21 + 4 unequal charges on the sphere S² with the Gaussian core exp(−3r²)

25 classical particles lie on the unit sphere in ℝ³: 21 of kind A with charge q = 1 and 4 of kind B with charge q = 10. A pair at chord distance r has the energy qq′ times exp(−3r²). Enclose the lowest total energy E₀.

Bounds are rounded outwards (lower ones down, upper ones up). Unless stated otherwise, gaps come from the printed bounds, and shares of the gap are rounded so that they add up.

With t = x·y = 1 − r²/2, two unit charges have f(t) = exp(6t − 6). The zonal polynomials of S² are P₁ = t, P₂ = (3t² − 1)/2, P₃ = (5t³ − 3t)/2, P₄ = (35t⁴ − 30t² + 3)/8, … By the addition theorem, Σ_ij z_i z_j P_k(t_ij) ≥ 0 for any weights z.

First take z = q. Then any h = Σ c_k P_k ≤ f with c₁, c₂, … ≥ 0 gives E₀ ≥ [3721c₀ − 421h(1)]/2, as Σq = 61 and Σq² = 421. That is the Delsarte–Yudin problem for M = 3721/421 ≈ 8.838 equal particles. If their low multipoles vanished, a particle's partners would have Σ t^j = M⟨t^j⟩ − 1, with the uniform average ⟨t^j⟩, that is −1, 1.9462, −1, 0.7677, … The best h of degree m touches f at the nodes t of their Gauss or Radau rule, with weights w, and proves 210.5 Σ w f. The table uses the unrounded t and w.
m | t (w) | f(t) | lower bound
1 | −0.128 (7.84) | 0.001153 | 1.9
2 | −1 (1.83), 0.138 (6.01) | 6.144×10⁻⁶, 0.005685 | 7.1
3 | −0.695 (3.28), 0.281 (4.55) | 3.835×10⁻⁵, 0.01342 | 12.8

A single h touches f at the same t for all pairs, whatever their charges. Instead give pairs of the kinds a and b their own h_ab = c_ab + Σ G_k[a, b] P_k ≤ f. If the matrices G_k are positive semidefinite, each multipole term T_k = ½ Σ_ij q_i q_j G_k[a_i, a_j] P_k(t_ij) is nonnegative, and E is a constant plus Σ_pairs qq′(f − h_ab) + Σ T_k. A certificate of degree 4, checked in interval arithmetic, is
h_AA = 0.0582 + 0.1809 P₁ + 0.2022 P₂ + 0.1661 P₃ + 0.0866 P₄
h_AB = 0.03876 + 0.0918 P₁ + 0.0901 P₂ + 0.0525 P₃ + 0.0154 P₄
h_BB = 0.02069 + 0.0466 P₁ + 0.0402 P₂ + 0.0171 P₃ + 0.0028 P₄
The G_k pass an exact positivity test, with determinants 2.7×10⁻⁶, 1.0×10⁻⁵, 8.4×10⁻⁵, 5.3×10⁻⁶. The constant is qq′c_ab for each pair, less ½q² Σ_k G_k[a, a] for each particle:
E₀ ≥ 210 × 0.0582 + 840 × 0.03876 + 600 × 0.02069 − 10.5 × 0.6358 − 200 × 0.1067 = 29.1785.

Semidefinite programs give the best certificates. The middle columns are the dual optimum's nearest shell with at least 0.05 partners, as t (partners), and are uncertified.
degree | A around A | A around B | B around B | lower bound | seconds
1 | 0.034 (20) | −0.087 (21) | −0.208 (3) | 2.3 | 0.07
2 | 0.371 (16.24) | 0.197 (14.57) | 0.027 (2.67) | 10.1 | 0.08
4 | 0.718 (9.04) | 0.374 (9.38) | 0.176 (2.09) | 29.26 | 0.2
6 | 0.8 (6.56) | 0.424 (5.83) | 0.215 (2.65) | 33.94 | 0.3
8 | 0.845 (4.88) | 0.411 (5.19) | 0.228 (2.77) | 34.656 | 0.4
13 | 0.885 (2.55) | 0.411 (5.15) | 0.229 (2.77) | 34.735 | 0.8
22 | 0.882 (2.99) | 0.411 (5.15) | 0.229 (2.77) | 34.735 | 1.1

The best of 800 numerical descents (point group Cs) has its nearest pairs in these ranges (up to four in a row).
pairs | t (partners) | energy of all such pairs
A around A | 0.96 to 0.77 (3.62), 0.7 to 0.32 (6.19), 0.24 to −0.01 (3.62), −0.08 to −0.3 (2.95) | 22.355
A around B | 0.5 to 0.43 (5), 0.25 to 0.23 (1), −0.06 to −0.21 (3.25), −0.32 to −0.48 (3.25) | 8.312
B around B | 0.22 to 0.21 (2.5), −0.85 (0.5) | 4.540
So 34.735 ≤ E₀ ≤ 35.207. Relative to the upper bound, the gap is 64% with a single h of degree 3, and with matrices 93% at degree 1, 71% at 2, 17% at 4, 3.6% at 6, 1.6% at 8, 1.3% at 13 and 1.3% at 22.

From unrounded values, the last gap comes from f − h on AB pairs (30%), T₂ (20%), T₈ (15%), T₇ (11%) and other terms, each no larger (24% in all). In the degree-22 certificate, the top eigenvectors of G₁, G₂, …, times the charges, weight a B 4.89, 4.17, 2.94, 1.27, −0.57, −1.85, −1.5, 0.7 times as much as an A, against the charge ratio 10.